Choosing operators to bound an observable: 8 electrons in 6 orbitals of methylhydrazine with its N2–H7 bond stretched to 1.35 Å

Methylhydrazine (CH₆N₂, SMILES CNN, with its heavy atoms numbered from the left), with its N2–H7 bond stretched from 1.02 to 1.35 Å. Bond lengths in Å: C–N2 1.45. We keep 8 electrons in 6 atom-centred combinations of RHF/cc-pVDZ orbitals, and freeze the other 18. They are 1 = sp(C→N2), 2 = sp(N2→C), 3 = sp(N2), 4 = sp(N2→H7), 5 = s(H7), 6 = sp(N3).

Let a_p and b_p remove an up and a down electron from orbital p, and E_pq = a_p†a_q + b_p†b_q. Then H = Σ h_pq E_pq + ½ Σ (pq|rs) (E_pq E_rs − δ_qr E_ps) is defined by these rounded integrals, with h_pq = h_qp and (pq|rs) = (qp|rs) = (rs|pq). Any others are set to zero. That can drop small repulsion integrals, apart from their mean field, which we add to h. With that and the rounding, this H is only a model of the active space. Energies are in millihartree.
h11 = −2779, h22 = −4118, h33 = −3805, h44 = −3998, h55 = −2600, h66 = −2886, h12 = −486, h13 = −113, h14 = −74, h15 = −35, h16 = −12, h23 = −119, h24 = −100, h25 = −66, h26 = 48, h34 = −116, h35 = −81, h36 = −15, h45 = −196, h46 = −29, h56 = −5
(11|11) = 769, (11|22) = 525, (11|33) = 372, (11|44) = 389, (11|55) = 248, (11|66) = 219, (22|22) = 962, (22|33) = 650, (22|44) = 724, (22|55) = 341, (22|66) = 301, (33|33) = 753, (33|44) = 640, (33|55) = 328, (33|66) = 298, (44|44) = 852, (44|55) = 432, (44|66) = 313, (55|55) = 719, (55|66) = 232, (66|66) = 735
(12|12) = 16, (13|13) = 9, (14|14) = 6, (23|23) = 55, (24|24) = 71, (25|25) = 3, (34|34) = 60, (35|35) = 4, (45|45) = 13
(11|12) = 24, (11|13) = −30, (11|14) = −19, (11|15) = −12, (11|23) = 21, (11|24) = 8, (11|25) = 9, (11|26) = 7, (11|34) = −19, (11|35) = 3, (11|36) = 3, (11|45) = −5, (22|12) = 20, (22|14) = 3, (22|15) = −4, (22|23) = 33, (22|24) = 14, (22|25) = 14, (22|26) = 16, (22|34) = −22, (22|35) = 11, (22|36) = 3, (22|45) = −28, (22|46) = −5, (33|12) = −7, (33|13) = 26, (33|14) = 12, (33|23) = 33, (33|24) = −31, (33|25) = 10, (33|26) = 7, (33|34) = 24, (33|35) = 16, (33|36) = −4, (33|45) = −21, (33|46) = −7, (44|12) = −7, (44|13) = 15, (44|14) = 21, (44|23) = −10, (44|24) = 35, (44|25) = 7, (44|26) = 5, (44|34) = 45, (44|35) = 5, (44|36) = −4, (44|45) = −9, (44|46) = −13, (55|13) = 3, (55|14) = 14, (55|23) = −12, (55|24) = 25, (55|25) = −7, (55|34) = 31, (55|35) = −14, (55|45) = 14, (55|46) = −5, (66|13) = 5, (66|14) = 5, (66|23) = −16, (66|24) = −13, (66|26) = −3, (66|34) = −5, (66|36) = −3
(12|13) = −3, (12|14) = −3, (12|23) = 3, (12|24) = 3, (12|34) = −7, (13|24) = −7, (13|34) = 6, (14|23) = −6, (14|34) = 7, (23|24) = −14, (23|25) = 3, (23|26) = 5, (23|34) = −12, (23|35) = 4, (23|45) = −5, (24|25) = −7, (24|34) = 7, (24|35) = −6, (24|45) = 7, (25|34) = −5, (34|35) = −4, (34|36) = −3, (34|45) = 5, (34|46) = −4

E₀ is the lowest energy of this finite-basis H for 8 electrons with total spin 0. ⟨H⟩ is linear in the moments γ_pq = ⟨E_pq⟩ and Γ(pq|rs) = ⟨E_pq E_rs⟩ − δ_qr γ_ps, the spin-free one- and two-electron reduced density matrices (RDMs). As H is real, we can take the state to be real, with γ_pq = γ_qp and Γ(pq|rs) = Γ(rs|pq) = Γ(qp|sr). Minimizing ⟨H⟩ over all values of the moments that meet a chosen set of necessary conditions is a semidefinite program, and gives a lower bound (the variational 2-RDM method, or bootstrap).

Our operators are the excitations E_pq, the triplet excitations M_pq = √6 b_p†a_q, the singlet pairs S_pq = b_q a_p + b_p a_q, the triplet pairs T_pq = √6 a_q a_p, the hole pairs S† and T†, and c_p = √2 a_p and c†. The square roots only clear fractions. Averaging a state over all directions of its spin leaves γ and Γ unchanged, so we always do so, for trial states too. Then γ and Γ determine the averages of our operators' products. Normal ordering gives
⟨E_pq†E_rs⟩ = δ_pr γ_qs + Γ(qp|rs)
⟨M_pq†M_rs⟩ = 3δ_pr γ_qs − Γ(qp|rs) − 2Γ(qs|rp)
⟨S_pq†S_rs⟩ = Γ(pr|qs) + Γ(ps|qr)

The N-representability conditions that we impose are:
- Sum rules, two for the number of electrons and one for the total spin: Σ γ_pp = 8, Σ_r Γ(pq|rr) = 7γ_pq and Σ_r Γ(pr|rq) = −2γ_pq.
- Box bounds: 0 ≤ γ_pp ≤ 2, 0 ≤ Γ(pp|qq) ≤ 4, and any other γ is within ±1 and Γ within ±2.
- ⟨A†A⟩ ≥ 0 for each single operator A above.
- The square O†O has ⟨O†O⟩ ≥ 0 for every real combination O of the operators in a chosen basis, so that their moment matrix ⟨A†B⟩ is positive semidefinite. It has a block for each type of operator, and the constant 1 counts as type E. Complete blocks give the P (S, T), Q (S†, T†) and G (E, M) conditions.

This H is small enough to diagonalize, so we do that first. To make a trial state, we take the main kets of the exact lowest state, and optimize and round their amplitudes. This trial state, which we don't normalize, gives an upper bound. In its kets, pq creates the singlet pair a_p†b_q† + a_q†b_p†, and pp creates a_p†b_p†.
ψ = 50|12 33 45 66⟩ + 49|22 33 45 66⟩ + 42|12 33 44 66⟩ + 38|22 33 44 66⟩ + 35|11 33 45 66⟩ + 33|11 33 44 66⟩ + 33|22 33 55 66⟩ + 29|12 33 55 66⟩ + 18|11 33 55 66⟩ + 6|16 22 33 45⟩ − 5|12 33 44 56⟩ − 4|11 26 33 44⟩ − 4|11 26 33 45⟩ − 4|15 22 33 66⟩ + 4|16 22 33 44⟩ + 4|16 22 33 55⟩ − 4|22 33 44 56⟩ − 3|11 33 44 56⟩ + 3|12 33 46 55⟩ − 3|14 22 33 66⟩ − 3|15 33 44 66⟩ + 3|22 33 46 55⟩ − 3|25 33 44 66⟩ + 2|11 25 33 66⟩ − 2|11 26 33 55⟩ + 2|11 33 46 55⟩ − 2|12 44 55 66⟩ + 2|15 24 33 66⟩ − 2|22 44 55 66⟩ − 2|33 44 55 66⟩ − |11 22 45 66⟩ − |11 23 45 66⟩ + |11 24 33 66⟩ − |11 44 55 66⟩ − |12 34 55 66⟩ − |12 35 44 66⟩ − |22 35 44 66⟩
Its energy is U ≈ −16803.716, and its correlation energy, counted from the determinant of its most occupied natural orbitals, is 49. The orbitals hold 0.87, 1.14, 2.00, 1.12, 0.89 and 1.98 electrons. By the gap we mean U minus the lower bound, and by a gain or loss a rise or fall of the lower bound. We also solve with complete blocks beforehand, and use that bound and E₀ to judge our progress and decide when to stop.

We want to bound X = γ45 in the lowest state with this number and spin. It is the bond order between orbitals 4 and 5, and is 0.932 in ψ. That lowest state has ⟨H⟩ ≤ U, so we add that to the conditions, and find the least and the greatest X that they allow. We start from 36 operators, and add 11 by a greedy search for the energy's bound. That gives this basis:
Complete blocks: S†, T†
Block E: E12, E22, E45, E55
Block M: M21, M22, M24, M31, M41, M51, M52

We first find the interval that complete blocks allow, so that we can stop if ours gets nearly as narrow. At each step we look for single operators or groups of up to three that would rule out the solution at either end, and shortlist them by cheap estimates that use ψ. We try each candidate by solving for both ends again, and keep the one that narrows the interval most per operator. Those that we show or work through are picked afterwards: the winner, the best for each end and for the energy, and a sample that favours the better ones. We give each with the lowest eigenvalue that its block would have at each end's solution, and with what it would gain for the energy's own lower bound. The ends are rounded outwards, and their rises and falls follow from the rounded ends. Choices are made before rounding, and ties or very near ties are broken arbitrarily. Gains, losses and computed bounds follow from the rounded gaps, so a very small gain or loss shows as zero. Moments, matrix entries, weights and other diagnostics are each rounded from unrounded values, so they can disagree in the last digits, or show as zero when small. Numbers are computed in floating point unless they are called proved. Proved bounds are also rounded outwards, and the proof rounds U up. By the minimizer we mean the optimal moments, taken near their analytic centre if they aren't unique.

Step 1. Now 0.659 ≤ X ≤ 0.998, and the gap is 51.9. We try 30 candidates, and show 7.
The solution with the least X has Γ(11|11) = 0.06 (0.30 in ψ), Γ(11|12) = 0.48 (0.41 in ψ; coefficient 48 in ⟨H⟩, counting every term with this moment), γ11 = 0.86, γ12 = 0.91, γ22 = 1.17 and Γ(12|21) = 0.48. For O = E11 − 0.8 E12,
⟨O†O⟩ = [γ11 + Γ(11|11)] + 0.64[γ22 + Γ(12|21)] − 1.6[γ12 + Γ(11|12)] = 0.92 + 1.06 − 2.22 = −0.24, against 0.050 in ψ.
add | eigenvalue at the least X | at the greatest | rise of the least X | fall of the greatest | gain for the energy
E11 | −0.19 | −0.033 | 0.038 | 0.000 | 6.4
E11, E41, E44 | −0.44 | −0.10 | 0.064 | 0.002 | 11.0
E11, E54 | −0.20 | −0.078 | 0.046 | 0.001 | 13.2
E44 | −0.028 | −0.026 | 0.005 | 0.002 | 3.9
M11 | −0.12 | −0.073 | 0.025 | 0.001 | 5.5
M44, M54 | −0.91 | −0.0082 | 0.022 | 0.000 | 4.4
M46 | −0.017 | −0.057 | 0.002 | 0.001 | 2.8
We keep E11, which counts the electrons in sp(C→N2).

Step 2. Now 0.697 ≤ X ≤ 0.998, and the gap is 45.5. We try 30 candidates, and show 10.
The solution with the least X has Γ(12|55) = 0.79 (0.86 in ψ; coefficient 0 in ⟨H⟩) and Γ(25|65) = −0.029 (−0.001 in ψ; coefficient 0 in ⟨H⟩). For A = M51, B = M52 and C = M65,
⟨A†A⟩ = 3γ11 − 2Γ(11|55) − Γ(15|51) = 1.52
⟨A†B⟩ = 3γ12 − 2Γ(12|55) − Γ(15|52) = 1.63, ⟨B†B⟩ = 3γ22 − 2Γ(22|55) − Γ(25|52) = 1.76
⟨A†C⟩ = −3Γ(15|65) = −0.05, ⟨B†C⟩ = −3Γ(25|65) = 0.09, ⟨C†C⟩ = 3γ55 − 2Γ(55|66) − Γ(56|65) = 0.09
So O = A − 0.9B + 0.9C has ⟨O†O⟩ = −0.15, against 0.094 in ψ.
add | at the least | at the greatest | rise | fall | energy
E21 | −0.029 | −0.016 | 0.018 | 0.001 | 3.6
E24 | −0.060 | −0.000011 | 0.014 | 0.000 | 0.9
E26 | −0.0079 | −0.012 | 0.001 | 0.001 | 0.6
E44 | −0.047 | −0.052 | 0.011 | 0.002 | 3.8
E44, E54 | −0.082 | −0.063 | 0.030 | 0.006 | 14.9
E54 | −0.051 | −0.037 | 0.008 | 0.001 | 6.8
E66 | −0.0031 | −0.0037 | 0.000 | 0.000 | 0.3
M14 | −0.11 | −0.028 | 0.006 | 0.000 | 1.5
M14, M15, M25 | −0.15 | −0.33 | 0.008 | 0.003 | 3.7
M65 | −0.093 | −0.052 | 0.002 | 0.000 | 0.2
We keep E21, which moves an electron from sp(C→N2) to sp(N2→C).

Step 3. Now 0.715 ≤ X ≤ 0.997, and the gap is 41.9. We try 31 candidates, and show 8.
The solution with the least X has Γ(14|15) = −0.09 (0.01 in ψ; coefficient 0 in ⟨H⟩) and Γ(24|25) = 0.10 (0.01 in ψ; coefficient −14 in ⟨H⟩). For A = M51, B = M52, C = M14 and D = M24,
⟨A†A⟩ = 3γ11 − 2Γ(11|55) − Γ(15|51) = 1.52
⟨A†B⟩ = 3γ12 − 2Γ(12|55) − Γ(15|52) = 1.63, ⟨B†B⟩ = 3γ22 − 2Γ(22|55) − Γ(25|52) = 1.77
⟨A†C⟩ = −3Γ(14|15) = 0.28, ⟨B†C⟩ = −Γ(14|25) − 2Γ(15|24) = −0.25, ⟨C†C⟩ = 3γ44 − 2Γ(11|44) − Γ(14|41) = 1.67
⟨A†D⟩ = −2Γ(14|25) − Γ(15|24) = −0.25, ⟨B†D⟩ = −3Γ(24|25) = −0.30, ⟨C†D⟩ = −2Γ(12|44) − Γ(14|42) = −1.64, ⟨D†D⟩ = 3γ44 − 2Γ(22|44) − Γ(24|42) = 1.78
So O = A − B − 0.9C − 0.8D has ⟨O†O⟩ = −0.87, against 0.20 in ψ.
add | at the least | at the greatest | rise | fall | energy
1 | −0.013 | −0.0082 | 0.013 | 0.002 | 5.4
E44 | −0.071 | −0.054 | 0.018 | 0.002 | 6.6
E54 | −0.057 | −0.043 | 0.019 | 0.001 | 8.7
M14 | −0.28 | −0.14 | 0.007 | 0.001 | 3.2
M14, M15 | −0.39 | −0.23 | 0.007 | 0.005 | 6.7
M46 | −0.014 | −0.046 | 0.003 | 0.001 | 1.7
M62 | −0.10 | −0.011 | 0.005 | 0.000 | 0.2
M64 | −0.12 | −0.0044 | 0.002 | 0.000 | 0.1
We keep E44, which counts the electrons in sp(N2→H7).

Step 4. Now 0.733 ≤ X ≤ 0.995, and the gap is 35.3. We try 28 candidates, and show 6.
The solution with the least X has Γ(44|55) = 0.89 (0.66 in ψ) and Γ(55|55) = 0.01 (0.24 in ψ). For A = E55, B = E44, C = E45 and D = E54,
⟨A†A⟩ = γ55 + Γ(55|55) = 0.902
⟨A†B⟩ = Γ(44|55) = 0.887, ⟨B†B⟩ = γ44 + Γ(44|44) = 1.49
⟨A†C⟩ = Γ(45|55) = 0.309, ⟨B†C⟩ = γ45 + Γ(44|45) = 1.21, ⟨C†C⟩ = γ55 + Γ(45|54) = 1.65
⟨A†D⟩ = γ45 + Γ(45|55) = 1.043, ⟨B†D⟩ = Γ(44|45) = 0.47, ⟨C†D⟩ = Γ(45|45) = 0.14, ⟨D†D⟩ = γ44 + Γ(45|54) = 1.89
So O = A − 0.8B + 0.4C − 0.4D has ⟨O†O⟩ = −0.10, against 0.17 in ψ.
add | at the least | at the greatest | rise | fall | energy
E15 | −0.021 | −0.0088 | 0.002 | 0.000 | 0.4
E34 | −0.041 | −0.0062 | 0.011 | 0.000 | 1.1
E41 | −0.045 | −0.0057 | 0.010 | 0.000 | 0.6
E42 | −0.061 | −0.0013 | 0.012 | 0.000 | 0.7
E54 | −0.074 | −0.034 | 0.029 | 0.005 | 11.0
M34 | −0.069 | −0.0081 | 0.005 | 0.000 | 0.1
We keep E54, which moves an electron from sp(N2→H7) to s(H7).

Step 5. Now 0.762 ≤ X ≤ 0.990, and the gap is 24.32. We try 32 candidates, and show 9.
The solution with the least X has Γ(15|44) = 0.09 (−0.05 in ψ; coefficient 0 in ⟨H⟩) and Γ(44|55) = 0.82 (0.66 in ψ). For A = M41, B = M45 and C = M42,
⟨A†A⟩ = 3γ11 − 2Γ(11|44) − Γ(14|41) = 1.02
⟨A†B⟩ = 3γ15 − Γ(14|45) − 2Γ(15|44) = −0.45, ⟨B†B⟩ = 3γ55 − 2Γ(44|55) − Γ(45|54) = 0.34
⟨A†C⟩ = 3γ12 − 2Γ(12|44) − Γ(14|42) = 1.24, ⟨B†C⟩ = 3γ25 − Γ(24|45) − 2Γ(25|44) = 0.40, ⟨C†C⟩ = 3γ22 − 2Γ(22|44) − Γ(24|42) = 1.58
So O = A + B − 0.8C has ⟨O†O⟩ = −1.2, against 0.62 in ψ.
add | at the least | at the greatest | rise | fall | energy
E15, E24 | −0.12 | −0.039 | 0.024 | 0.000 | 2.09
E41, E42 | −0.26 | −0.037 | 0.028 | 0.001 | 2.28
M42, M45 | −0.61 | −0.043 | 0.041 | 0.001 | 5.74
E42 | −0.076 | −0.00088 | 0.021 | 0.000 | 1.28
E52 | −0.058 | −0.00088 | 0.018 | 0.000 | 0.99
M12 | −0.063 | −0.074 | 0.003 | 0.002 | 0.99
M14 | −0.17 | −0.086 | 0.006 | 0.001 | 1.40
M25 | −0.043 | −0.27 | 0.001 | 0.004 | 2.54
M42 | −0.16 | −0.029 | 0.016 | 0.001 | 3.54
We keep M42 and M45.

Step 6. Now 0.803 ≤ X ≤ 0.989, and the gap is 18.58. We try 29 candidates, and show 9.
The solution with the least X has Γ(15|15) = 0.11 (0.00 in ψ; coefficient 0 in ⟨H⟩) and Γ(15|25) = −0.08 (−0.01 in ψ; coefficient 0 in ⟨H⟩). For A = M51, B = M52 and C = M15,
⟨A†A⟩ = 3γ11 − 2Γ(11|55) − Γ(15|51) = 1.57
⟨A†B⟩ = 3γ12 − 2Γ(12|55) − Γ(15|52) = 1.632, ⟨B†B⟩ = 3γ22 − 2Γ(22|55) − Γ(25|52) = 1.76
⟨A†C⟩ = −3Γ(15|15) = −0.32, ⟨B†C⟩ = −3Γ(15|25) = 0.25, ⟨C†C⟩ = 3γ55 − 2Γ(11|55) − Γ(15|51) = 1.55
So O = A − 0.9B + 0.3C has ⟨O†O⟩ = −0.13, against 0.22 in ψ.
add | at the least | at the greatest | rise | fall | energy
M25 | −0.14 | −0.31 | 0.004 | 0.003 | 1.68
E24 | −0.013 | −0.0019 | 0.007 | 0.000 | 0.43
E32 | −0.0014 | −0.0079 | 0.000 | 0.001 | 0.06
M14, M15 | −0.36 | −0.17 | 0.010 | 0.004 | 2.84
M14, M15, M54 | −0.42 | −0.17 | 0.013 | 0.006 | 3.63
M15 | −0.20 | −0.17 | 0.002 | 0.001 | 0.89
M44 | −0.12 | −0.064 | 0.003 | 0.000 | 0.21
M46 | −0.021 | −0.036 | 0.003 | 0.001 | 1.20
M55 | −0.094 | −0.017 | 0.002 | 0.000 | 1.10
We keep M25, which moves an electron from s(H7) to sp(N2→C) and flips its spin.

Step 7. Now 0.807 ≤ X ≤ 0.986, and the gap is 16.90. We try 29 candidates, and show 8.
The solution with the least X has Γ(44|55) = 0.80 (0.66 in ψ). For A = M45, B = M55 and C = M42,
⟨A†A⟩ = 3γ55 − 2Γ(44|55) − Γ(45|54) = 0.378
⟨A†B⟩ = −3Γ(45|55) = −0.928, ⟨B†B⟩ = 3γ55 − 3Γ(55|55) = 2.28
⟨A†C⟩ = 3γ25 − Γ(24|45) − 2Γ(25|44) = 0.091, ⟨B†C⟩ = −Γ(24|55) − 2Γ(25|54) = 0.15, ⟨C†C⟩ = 3γ22 − 2Γ(22|44) − Γ(24|42) = 1.58
So O = A + 0.4B − 0.1C has ⟨O†O⟩ = −0.014, against 0.10 in ψ.
add | at the least | at the greatest | rise | fall | energy
E24 | −0.010 | −0.0012 | 0.006 | 0.000 | 0.16
E42 | −0.015 | −0.00071 | 0.006 | 0.000 | 0.26
M12 | −0.028 | −0.090 | 0.002 | 0.003 | 1.23
M15 | −0.23 | −0.14 | 0.006 | 0.002 | 1.28
M26 | −0.018 | −0.015 | 0.002 | 0.001 | 0.41
M46 | −0.022 | −0.015 | 0.003 | 0.001 | 1.25
M55 | −0.070 | −0.032 | 0.002 | 0.001 | 1.06
M56 | −0.031 | −0.017 | 0.004 | 0.001 | 1.32
We keep M15, which moves an electron from s(H7) to sp(C→N2) and flips its spin.

Step 8. Now 0.813 ≤ X ≤ 0.984, and the gap is 15.62. We try 27 candidates, and show 8.
The solution with the least X has Γ(24|35) = 0.029 (0.000 in ψ; coefficient −12 in ⟨H⟩) and Γ(14|35) = −0.018 (0.001 in ψ; coefficient 0 in ⟨H⟩). For A = M34, B = M51 and C = M52,
⟨A†A⟩ = 3γ44 − 2Γ(33|44) − Γ(34|43) = 0.06
⟨A†B⟩ = −2Γ(14|35) − Γ(15|34) = 0.047, ⟨B†B⟩ = 3γ11 − 2Γ(11|55) − Γ(15|51) = 1.58
⟨A†C⟩ = −2Γ(24|35) − Γ(25|34) = −0.085, ⟨B†C⟩ = 3γ12 − 2Γ(12|55) − Γ(15|52) = 1.63, ⟨C†C⟩ = 3γ22 − 2Γ(22|55) − Γ(25|52) = 1.76
So O = A − 0.8B + 0.8C has ⟨O†O⟩ = −0.10, against 0.076 in ψ.
add | at the least | at the greatest | rise | fall | energy
E24 | −0.0089 | −0.0012 | 0.005 | 0.000 | 0.21
E63 | −0.00054 | −0.0034 | 0.000 | 0.000 | 0.19
M11 | −0.048 | −0.040 | 0.001 | 0.001 | 0.44
M11, M35, M54 | −0.12 | −0.070 | 0.005 | 0.002 | 1.14
M34 | −0.079 | −0.025 | 0.001 | 0.000 | 0.19
M35 | −0.090 | −0.034 | 0.002 | 0.000 | 0.16
M46 | −0.021 | −0.016 | 0.003 | 0.000 | 1.27
M56 | −0.029 | −0.017 | 0.004 | 0.000 | 1.37
We keep E24, which moves an electron from sp(N2→H7) to sp(N2→C).

Step 9. Now 0.818 ≤ X ≤ 0.984, and the gap is 15.41. We try 28 candidates, and show 8.
The solution with the least X has Γ(44|55) = 0.79 (0.66 in ψ) and Γ(15|45) = 0.024 (−0.011 in ψ; coefficient 0 in ⟨H⟩). For A = M45, B = M51, C = M52 and D = M55,
⟨A†A⟩ = 3γ55 − 2Γ(44|55) − Γ(45|54) = 0.384
⟨A†B⟩ = −3Γ(15|45) = −0.071, ⟨B†B⟩ = 3γ11 − 2Γ(11|55) − Γ(15|51) = 1.58
⟨A†C⟩ = −3Γ(25|45) = 0.030, ⟨B†C⟩ = 3γ12 − 2Γ(12|55) − Γ(15|52) = 1.63, ⟨C†C⟩ = 3γ22 − 2Γ(22|55) − Γ(25|52) = 1.76
⟨A†D⟩ = −3Γ(45|55) = −0.934, ⟨B†D⟩ = 3γ15 − 3Γ(15|55) = −0.08, ⟨C†D⟩ = 3γ25 − 3Γ(25|55) = −0.07, ⟨D†D⟩ = 3γ55 − 3Γ(55|55) = 2.26
So O = A + 0.6B − 0.5C + 0.4D has ⟨O†O⟩ = −0.10, against 0.15 in ψ.
add | at the least | at the greatest | rise | fall | energy
E13 | −0.0035 | −0.0056 | 0.003 | 0.000 | 0.69
E15, E41, E42 | −0.055 | −0.0084 | 0.004 | 0.000 | 0.27
E41, E42, E52 | −0.054 | −0.0085 | 0.004 | 0.000 | 0.48
E53 | −0.0085 | −0.00027 | 0.006 | 0.000 | 0.47
E63 | −0.00038 | −0.0037 | 0.000 | 0.000 | 0.20
M12 | −0.025 | −0.036 | 0.001 | 0.001 | 0.61
M55 | −0.069 | −0.033 | 0.002 | 0.000 | 1.24
M56 | −0.036 | −0.017 | 0.004 | 0.000 | 1.39
We keep E53, which moves an electron from sp(N2) to s(H7).

Step 10. Now 0.824 ≤ X ≤ 0.984, and the gap is 14.94. We try 29 candidates, and show 11.
The solution with the least X has Γ(44|55) = 0.78 (0.66 in ψ). For A = M45, B = M55 and C = M21,
⟨A†A⟩ = 3γ55 − 2Γ(44|55) − Γ(45|54) = 0.390
⟨A†B⟩ = −3Γ(45|55) = −0.944, ⟨B†B⟩ = 3γ55 − 3Γ(55|55) = 2.24
⟨A†C⟩ = −Γ(12|45) − 2Γ(15|42) = −0.13, ⟨B†C⟩ = −Γ(12|55) − 2Γ(15|52) = 0.04, ⟨C†C⟩ = 3γ11 − 2Γ(11|22) − Γ(12|21) = 0.88
So O = A + 0.4B + 0.1C has ⟨O†O⟩ = −0.021, against 0.10 in ψ.
add | at the least | at the greatest | rise | fall | energy
E15, E25 | −0.0091 | −0.017 | 0.001 | 0.001 | 0.29
E23 | −0.0035 | −0.0068 | 0.003 | 0.001 | 0.78
E32 | −0.00072 | −0.0076 | 0.000 | 0.000 | 0.09
E63 | −0.0021 | −0.0048 | 0.001 | 0.001 | 0.48
E64 | −0.017 | −0.011 | 0.001 | 0.000 | 0.12
M11 | −0.041 | −0.039 | 0.001 | 0.002 | 0.42
M12 | −0.026 | −0.036 | 0.001 | 0.002 | 0.69
M12, M54, M56 | −0.12 | −0.044 | 0.011 | 0.003 | 2.90
M55 | −0.078 | −0.034 | 0.002 | 0.000 | 1.41
M56 | −0.037 | −0.017 | 0.004 | 0.000 | 1.39
M61 | −0.053 | −0.021 | 0.001 | 0.000 | 0.15
We keep M12, M54 and M56.

Step 11. Now 0.8352 ≤ X ≤ 0.9807, and the gap is 12.04. We try 27 candidates, and show 10.
The solution with the least X has Γ(24|35) = 0.019 (0.000 in ψ; coefficient −12 in ⟨H⟩) and Γ(12|55) = 0.838 (0.856 in ψ; coefficient 0 in ⟨H⟩). For A = M34, B = M51 and C = M52,
⟨A†A⟩ = 3γ44 − 2Γ(33|44) − Γ(34|43) = 0.043
⟨A†B⟩ = −2Γ(14|35) − Γ(15|34) = 0.022, ⟨B†B⟩ = 3γ11 − 2Γ(11|55) − Γ(15|51) = 1.575
⟨A†C⟩ = −2Γ(24|35) − Γ(25|34) = −0.057, ⟨B†C⟩ = 3γ12 − 2Γ(12|55) − Γ(15|52) = 1.627, ⟨C†C⟩ = 3γ22 − 2Γ(22|55) − Γ(25|52) = 1.763
So O = A − 0.8B + 0.72C has ⟨O†O⟩ = −0.027, against 0.061 in ψ.
add | at the least | at the greatest | rise | fall | energy
E23 | −0.0039 | −0.0056 | 0.0036 | 0.0011 | 0.74
E41, E42, E52 | −0.029 | −0.0060 | 0.0027 | 0.0002 | 0.46
M13 | −0.014 | −0.0076 | 0.0028 | 0.0008 | 0.56
M16 | −0.014 | −0.013 | 0.0014 | 0.0005 | 0.41
M34 | −0.049 | −0.038 | 0.0009 | 0.0005 | 0.26
M44 | −0.039 | −0.035 | 0.0010 | 0.0018 | 0.72
M55 | −0.035 | −0.033 | 0.0011 | 0.0012 | 0.54
M63 | −0.010 | −0.0065 | 0.0021 | 0.0006 | 0.43
M65 | −0.038 | −0.016 | 0.0015 | 0.0001 | 0.28
S45, S55 | 0.015 | −0.0036 | 0.0000 | 0.0001 | 0.01
We keep E23, which moves an electron from sp(N2) to sp(N2→C).

Step 12. Now 0.8388 ≤ X ≤ 0.9796, and the gap is 11.30. We try 26 candidates, and show 7.
The solution with the greatest X has Γ(45|55) = 0.4519 (0.39 in ψ; coefficient 28 in ⟨H⟩), Γ(44|55) = 0.589 (0.66 in ψ), Γ(45|54) = 0.570 (0.63 in ψ; coefficient 13 in ⟨H⟩), Γ(44|44) = 0.495, Γ(44|45) = 0.535, Γ(45|45) = 0.403 and Γ(55|55) = 0.349. For O = S45 − 0.7 S55 − 0.5 S44,
⟨O†O⟩ = [Γ(44|55) + Γ(45|54)] + 0.98Γ(55|55) + 0.5Γ(44|44) − 2.8Γ(45|55) − 2Γ(44|45) + 1.4Γ(45|45) = 1.159 + 0.342 + 0.248 − 1.265 − 1.070 + 0.564 = −0.022, against 0.039 in ψ.
add | at the least | at the greatest | rise | fall | energy
E33 | −0.0026 | −0.00064 | 0.0013 | 0.0002 | 0.21
M34, M35, M44 | −0.087 | −0.075 | 0.0025 | 0.0026 | 1.08
M35, M61, M62 | −0.11 | −0.061 | 0.0034 | 0.0006 | 0.68
M44 | −0.047 | −0.034 | 0.0014 | 0.0019 | 0.85
M55 | −0.034 | −0.032 | 0.0011 | 0.0013 | 0.61
M66 | −0.013 | −0.0089 | 0.0019 | 0.0006 | 0.51
S44, S45, S55 | 0.0065 | −0.013 | 0.0000 | 0.0012 | 0.36
We keep M44, which flips the spin in sp(N2→H7).

Step 13. Now 0.8402 ≤ X ≤ 0.9777, and the gap is 10.45. We try 27 candidates, and show 8.
The solution with the greatest X has Γ(35|53) = −0.93 (−0.89 in ψ; coefficient 4 in ⟨H⟩). For A = E35, B = E42 and C = E51,
⟨A†A⟩ = γ55 + Γ(35|53) = 0.001
⟨A†B⟩ = Γ(24|35) = 0.011, ⟨B†B⟩ = γ22 + Γ(24|42) = 0.501
⟨A†C⟩ = Γ(15|35) = 0.004, ⟨B†C⟩ = Γ(15|42) = −0.465, ⟨C†C⟩ = γ11 + Γ(15|51) = 0.444
So O = A − 0.5B − 0.5C has ⟨O†O⟩ = −0.010, against 0.015 in ψ.
add | at the least | at the greatest | rise | fall | energy
E16 | −0.0026 | −0.0041 | 0.0016 | 0.0008 | 0.31
E26 | −0.0026 | −0.0040 | 0.0015 | 0.0008 | 0.29
E31 | −0.010 | −0.0043 | 0.0013 | 0.0003 | 0.32
E35, E42, E51 | −0.0081 | −0.014 | 0.0021 | 0.0010 | 0.48
M34 | −0.037 | −0.033 | 0.0006 | 0.0003 | 0.13
M34, M35, M62 | −0.081 | −0.060 | 0.0030 | 0.0008 | 0.42
M66 | −0.011 | −0.0062 | 0.0018 | 0.0003 | 0.22
S44, S45, S55 | 0.016 | −0.0032 | 0.0000 | 0.0001 | 0.00
We keep E16, which moves an electron from sp(N3) to sp(C→N2).

Step 14. Now 0.8418 ≤ X ≤ 0.9769, and the gap is 10.14. We try 28 candidates, and show 9.
The solution with the least X has Γ(44|55) = 0.77 (0.66 in ψ) and Γ(44|66) = 2.232 (2.211 in ψ). For A = M64, B = M54, C = M45 and D = M24,
⟨A†A⟩ = 3γ44 − 2Γ(44|66) − Γ(46|64) = 0.0581
⟨A†B⟩ = −2Γ(44|56) − Γ(45|64) = 0.1904, ⟨B†B⟩ = 3γ44 − 2Γ(44|55) − Γ(45|54) = 1.193
⟨A†C⟩ = −3Γ(45|46) = −0.0989, ⟨B†C⟩ = −3Γ(45|45) = −0.688, ⟨C†C⟩ = 3γ55 − 2Γ(44|55) − Γ(45|54) = 0.452
⟨A†D⟩ = −Γ(24|46) − 2Γ(26|44) = 0.206, ⟨B†D⟩ = −Γ(24|45) − 2Γ(25|44) = 0.021, ⟨C†D⟩ = −3Γ(24|54) = −0.087, ⟨D†D⟩ = 3γ44 − 2Γ(22|44) − Γ(24|42) = 1.60
So O = A − 0.35B − 0.3C − 0.14D has ⟨O†O⟩ = −0.0051, against 0.0071 in ψ.
add | at the least | at the greatest | rise | fall | energy
1 | −0.0015 | −0.00062 | 0.0013 | 0.0003 | 0.25
E34 | −0.0018 | −0.0049 | 0.0002 | 0.0007 | 0.18
E35 | −0.0083 | −0.0078 | 0.0009 | 0.0009 | 0.32
M26 | −0.011 | −0.0072 | 0.0015 | 0.0003 | 0.26
M35 | −0.039 | −0.035 | 0.0009 | 0.0007 | 0.18
M66 | −0.011 | −0.0050 | 0.0019 | 0.0003 | 0.26
M62 | −0.045 | −0.023 | 0.0020 | 0.0002 | 0.22
M64 | −0.026 | −0.017 | 0.0015 | 0.0002 | 0.20
M65 | −0.038 | −0.020 | 0.0015 | 0.0002 | 0.19
We keep M66, which flips the spin in sp(N3).

Step 15. Now 0.8437 ≤ X ≤ 0.9766, and the gap is 9.88. We try 27 candidates, and show 8.
The solution with the least X has Γ(46|64) = −1.114 (−1.102 in ψ; coefficient 0 in ⟨H⟩) and Γ(46|55) = 0.136 (0.108 in ψ; coefficient −10 in ⟨H⟩). For A = E64, B = E55 and C = E24,
⟨A†A⟩ = γ44 + Γ(46|64) = 0.0210
⟨A†B⟩ = Γ(46|55) = 0.1359, ⟨B†B⟩ = γ55 + Γ(55|55) = 1.05
⟨A†C⟩ = Γ(24|46) = 0.0515, ⟨B†C⟩ = Γ(24|55) = 0.037, ⟨C†C⟩ = γ44 + Γ(24|42) = 0.44
So O = A − 0.13B − 0.1C has ⟨O†O⟩ = −0.0015, against 0.0021 in ψ.
add | at the least | at the greatest | rise | fall | energy
E34 | −0.0022 | −0.0054 | 0.0002 | 0.0007 | 0.19
E35 | −0.0084 | −0.0084 | 0.0010 | 0.0010 | 0.32
E35, E42, E51 | −0.0087 | −0.015 | 0.0023 | 0.0013 | 0.51
E64 | −0.014 | −0.0054 | 0.0009 | 0.0001 | 0.09
E66 | −0.0037 | −0.0017 | 0.0008 | 0.0004 | 0.26
M23 | −0.010 | −0.0051 | 0.0024 | 0.0006 | 0.45
M61 | −0.054 | −0.025 | 0.0013 | 0.0001 | 0.17
M65 | −0.034 | −0.015 | 0.0011 | 0.0001 | 0.15
We keep M23, which moves an electron from sp(N2) to sp(N2→C) and flips its spin.

Step 16. Now 0.8461 ≤ X ≤ 0.9760, and the gap is 9.43. We try 29 candidates, and show 7.
The solution with the greatest X has Γ(35|53) = −0.92 (−0.89 in ψ; coefficient 4 in ⟨H⟩). For A = E35, B = E45 and C = E44,
⟨A†A⟩ = γ55 + Γ(35|53) = 0.0012
⟨A†B⟩ = Γ(35|54) = −0.0217, ⟨B†B⟩ = γ55 + Γ(45|54) = 1.495
⟨A†C⟩ = Γ(35|44) = −0.0112, ⟨B†C⟩ = γ45 + Γ(44|45) = 1.511, ⟨C†C⟩ = γ44 + Γ(44|44) = 1.582
So O = A + 0.2B − 0.19C has ⟨O†O⟩ = −0.0011, against 0.0045 in ψ.
add | at the least | at the greatest | rise | fall | energy
E35 | −0.0074 | −0.0078 | 0.0008 | 0.0009 | 0.28
E41, E42 | −0.013 | −0.0015 | 0.0024 | 0.0004 | 0.34
E62, E64, E65 | −0.021 | −0.010 | 0.0017 | 0.0003 | 0.24
M11 | −0.022 | −0.0044 | 0.0019 | 0.0002 | 0.18
M34, M35, M61 | −0.078 | −0.052 | 0.0026 | 0.0009 | 0.38
M55 | −0.020 | −0.0029 | 0.0016 | 0.0001 | 0.18
M55, M61, M62 | −0.083 | −0.035 | 0.0031 | 0.0003 | 0.36
We keep M11, which flips the spin in sp(C→N2).

Step 17. Now 0.8480 ≤ X ≤ 0.9758, and the gap is 9.25. We try 28 candidates, and show 7.
The solution with the least X has γ22 = 1.130 (1.140 in ψ) and Γ(12|64) = 0.101 (0.078 in ψ; coefficient 0 in ⟨H⟩). For A = M62, B = M41 and C = M11,
⟨A†A⟩ = 3γ22 − 2Γ(22|66) − Γ(26|62) = 0.036
⟨A†B⟩ = −2Γ(12|64) − Γ(14|62) = −0.155, ⟨B†B⟩ = 3γ11 − 2Γ(11|44) − Γ(14|41) = 1.03
⟨A†C⟩ = −Γ(11|26) − 2Γ(12|61) = −0.213, ⟨B†C⟩ = −3Γ(11|14) = −0.02, ⟨C†C⟩ = 3γ11 − 3Γ(11|11) = 1.78
So O = A + 0.2B + 0.12C has ⟨O†O⟩ = −0.011, against 0.012 in ψ.
add | at the least | at the greatest | rise | fall | energy
E15 | −0.0038 | −0.0062 | 0.0013 | 0.0005 | 0.36
E15, E31 | −0.012 | −0.0074 | 0.0026 | 0.0008 | 0.63
E32 | −0.00087 | −0.0023 | 0.0000 | 0.0001 | 0.06
E35 | −0.0075 | −0.0079 | 0.0009 | 0.0008 | 0.30
E35, E42, E51 | −0.0079 | −0.014 | 0.0016 | 0.0013 | 0.55
M16 | −0.010 | −0.0024 | 0.0009 | 0.0001 | 0.11
M62 | −0.039 | −0.020 | 0.0013 | 0.0001 | 0.17
We keep E15, which moves an electron from s(H7) to sp(C→N2).

Step 18. Now 0.8493 ≤ X ≤ 0.9753, and the gap is 8.89. We try 29 candidates, and show 9.
add | at the least | at the greatest | rise | fall | energy
E31 | −0.0089 | −0.0030 | 0.0013 | 0.0003 | 0.27
E32 | −0.0017 | −0.0035 | 0.0001 | 0.0002 | 0.07
E34 | −0.0012 | −0.0050 | 0.0001 | 0.0006 | 0.09
E35 | −0.0058 | −0.0078 | 0.0006 | 0.0007 | 0.17
E56 | −0.00095 | −0.0023 | 0.0005 | 0.0005 | 0.18
E65 | −0.0090 | −0.0079 | 0.0006 | 0.0001 | 0.08
E66 | −0.0032 | −0.0022 | 0.0009 | 0.0005 | 0.22
M34 | −0.0076 | −0.019 | 0.0003 | 0.0002 | 0.06
M34, M61, M62 | −0.068 | −0.048 | 0.0017 | 0.0004 | 0.24
We keep E31, which moves an electron from sp(C→N2) to sp(N2).

Step 19. Now 0.8506 ≤ X ≤ 0.9750, and the gap is 8.62. We try 27 candidates, and show 7.
add | at the least | at the greatest | rise | fall | energy
E35 | −0.0085 | −0.0081 | 0.0017 | 0.0010 | 0.36
E61 | −0.0071 | −0.0068 | 0.0005 | 0.0001 | 0.09
E61, E62, E64 | −0.019 | −0.013 | 0.0015 | 0.0005 | 0.24
E61, E64, E65 | −0.016 | −0.014 | 0.0013 | 0.0003 | 0.19
E65 | −0.0077 | −0.0083 | 0.0005 | 0.0002 | 0.07
M34, M35, M61 | −0.068 | −0.050 | 0.0021 | 0.0008 | 0.30
M35 | −0.038 | −0.029 | 0.0009 | 0.0006 | 0.13
We keep E35, which moves an electron from s(H7) to sp(N2).

We have added 22 operators. We stop here to keep the program small. A greedy search for the energy's bound, in which we allow larger groups, would have added E11, E15, E21, E23, E24, E26, E31, E35, E44, E46, E53, E54, M12, M15, M23, M25, M26, M42, M44, M45, M54 and M56 instead.
basis | least X | greatest X | energy's gap
chosen for X | 0.852 | 0.974 | 8.26
chosen for the energy | 0.849 | 0.974 | 8.35
complete | 0.882 | 0.965 | 3.84

For a proof, we bound H + fX from below with our basis, where 1/|f| is about the multiplier of the energy condition at each end. The certificates, rounded to rational numbers and verified in exact arithmetic, prove that in every state with this number and spin:
⟨H⟩ + 190X ≥ −16641.79, so ⟨H⟩ ≤ −16803.71 gives X ≥ 0.852.
⟨H⟩ − 480X ≥ −17271.22, so ⟨H⟩ ≤ −16803.71 gives X ≤ 0.974.
So we have proved 0.852 ≤ X ≤ 0.974 in the lowest state of this H with this number and spin. The exact state from our earlier diagonalization has X ≈ 0.931.